Casimir inequalities for a spin-1 Heisenberg strip with three sites, one square and one hexagon per cell

Each cell n ∈ ℤ has spins aₙ, bₙ and cₙ of length 1 (ħ = 1), and

H = Σₙ [aₙ·bₙ + bₙ·cₙ + aₙ·bₙ₊₁ + bₙ·cₙ₊₁ + 2 cₙ·aₙ₊₂].

Bound the ground-state energy per cell, e, in exact rationals by adding angular momenta.

Bounds are rounded outwards (lower ones down, upper ones up). The gap and percentages come from the printed bounds, and the one after “at most” is rounded up.

Averaged over n, let x = ⟨aₙ·bₙ + bₙ·cₙ⟩/2, y = ⟨aₙ·bₙ₊₁ + bₙ·cₙ₊₁⟩/2 and z = ⟨cₙ·aₙ₊₂⟩, so that e = 2x + 2y + 2z. A block here is two groups of spins, with one coupling inside each and one between them. The pairs in a group of total length A add up to [A(A + 1) − Σs(s + 1)]/2, and groups of lengths A ≥ B have a scalar product in [−B(A + 1), AB]. A block's lowest level, averaged over its images under the lattice's symmetries, is a linear inequality on the means, and a linear program combines these.

Single bonds give x ≥ −2, y ≥ −2 and z ≥ −2, so e ≥ −4 − 4 − 4 = −12.

Blocks of three spins:
- c₁·(b₁ + a₃) ≥ −1×(2 + 1), so x + z ≥ −3 (the last optimum had −4).
- b₂·(a₁ + c₃) ≥ −1×(2 + 1), so y ≥ −3/2 (was −2).
Then e = 2(x + z) + 2y ≥ −6 − 3 = −9. An optimal point is x = −3/2, y = −3/2, z = −3/2.

Blocks of four spins:
- c₂·(b₁ + b₂ + a₄) ≥ −1×(3 + 1), so x + y + z ≥ −4 (was −9/2).
Then e = 2(x + y + z) ≥ −8. An optimal point is x = −4/3, y = −4/3, z = −4/3. Such blocks of five or six gain nothing in x, y and z alone.

Bring in the uncoupled p = ⟨bₙ·aₙ₊₁ + cₙ·bₙ₊₁⟩/2, q = ⟨bₙ·bₙ₊₁⟩, r = ⟨bₙ·aₙ₊₂ + cₙ·bₙ₊₂⟩/2 and t = ⟨bₙ·aₙ₊₃ + cₙ·bₙ₊₃⟩/2, which must cancel in the end:
- With b₁ + b₂ + a₄ of length 0, 1, 2 or 3, 3 c₂·(b₁ + b₂ + a₄) + b₁·b₂ + b₁·a₄ + b₂·a₄ is at least 0 − 3 = −3, −6 − 2 = −8, −9 + 0 = −9 or −12 + 3 = −9, so 3x + 3y + 3z + q + r + t ≥ −9.
- With b₁ + c₁ + a₃ of length 0, 1, 2 or 3, −2 b₂·(b₁ + c₁ + a₃) + b₁·c₁ + b₁·a₃ + c₁·a₃ is at least 0 − 3 = −3, −2 − 2 = −4, −4 + 0 = −4 or −6 + 3 = −3, so x + z − 4p − 2q + r ≥ −4.
- With b₂ + a₃ of length 0, 1 or 2, −2 b₁·(b₂ + a₃) + b₂·a₃ is at least 0 − 2 = −2, −2 − 1 = −3 or −4 + 1 = −3, so p − 2q − 2r ≥ −3.
- With b₁ + b₂ of length 0, 1 or 2, −2 a₄·(b₁ + b₂) + b₁·b₂ is at least 0 − 2 = −2, −2 − 1 = −3 or −4 + 1 = −3, so q − 2r − 2t ≥ −3.
- b₁·a₄ ≤ 1×1, so t ≤ 1.
Then e = (9/14)(3x + 3y + 3z + q + r + t) + (1/14)(x + z − 4p − 2q + r) + (1/14)y + (2/7)(p − 2q − 2r) + (1/14)(q − 2r − 2t) − (1/2)t ≥ −81/14 − 2/7 − 3/28 − 6/7 − 3/14 − 1/2 = −31/4 = −7.75. An optimal point is x = −7/8, y = −3/2, z = −3/2, p = 1/4, q = 3/4, r = 7/8, t = 1.

All two-group blocks of up to six among nine consecutive spins (ordered a₁, b₁, c₁, a₂, …), with 16 unknowns, give e ≥ −7.7150 from 14 inequalities, a separate certificate that is not printed. The uncoupled p, q, r and t were picked with hindsight, by trying subsets of the means in this program's certificate.

From above, take products of blocks in which two groups at full length are coupled to their least total spin. The projection theorem gives the moments, and a bond between blocks has their product. Periods of 1, 2 and 3 cells were searched.
- Single spins, repeated every cell: point a₁, c₁ up and b₁ down. Then x = −1, y = −1 and z = 1, so e ≤ −2.
- Pairs, repeated every cell: couple c₁ with a₃ to a singlet, so that ⟨c₁·a₃⟩ = −2; point b₁ up. Then x = 0, y = 0 and z = −2, so e ≤ −4.
- Up to five spins, repeated every two cells: couple b₁ + a₄ (spin 2) with c₂ + b₄ (spin 2) to a singlet, so that, for example, ⟨b₁·c₂⟩ = −3/2; couple c₁ with a₃ to a singlet, so that ⟨c₁·a₃⟩ = −2. Then x = (3×0 − 3/2)/4 = −3/8, y = (3×0 − 3/2)/4 = −3/8 and z = (−2 − 3/2)/2 = −7/4, so e ≤ −5.

Numerically, weighted clusters of 8 spins certify e ≥ −8.644 (0.2 s for the best cluster tried), and a matrix-product state of bond dimension 32 certifies e ≤ −6.830 (4 s). The gap between the rational bounds −7.7150 (from all two-group blocks) and −5 is 2.72, about 40% of |e| ≈ 6.830. By the numerical bounds, the rational lower bound's own error is at most 33% of that gap.

The matrix-product state has x = −0.918, y = −1.111, z = −1.387, p = −0.096, q = 0.650, r = 0.552 and t = 0.811 (uncertified). Its excess over −31/4, which includes its own error, is the sum of each inequality's slack times its multiplier:

inequality | slack | multiplier | product
3x + 3y + 3z + q + r + t ≥ −9 | 0.765 | 9/14 | 0.492
x + z − 4p − 2q + r ≥ −4 | 1.331 | 1/14 | 0.095
y ≥ −3/2 | 0.389 | 1/14 | 0.028
p − 2q − 2r ≥ −3 | 0.500 | 2/7 | 0.143
q − 2r − 2t ≥ −3 | 0.924 | 1/14 | 0.066
t ≤ 1 | 0.189 | 1/2 | 0.095

These products, from the rounded means, add up to 0.919.

With coupling J on the z bonds, e = 2x + 2y + Jz. Keep to coupled pairs. Other blocks then matter too:
- b₂·(a₁ + a₂ + c₂ + c₃) ≥ −1×(4 + 1), so x + y ≥ −5/2.

J | optimal x, y, z | e ≥
0 to 2 | −1, −3/2, −3/2 | −5 − (3/2)J
2 to 4 | −1, −1, −2 | −4 − 2J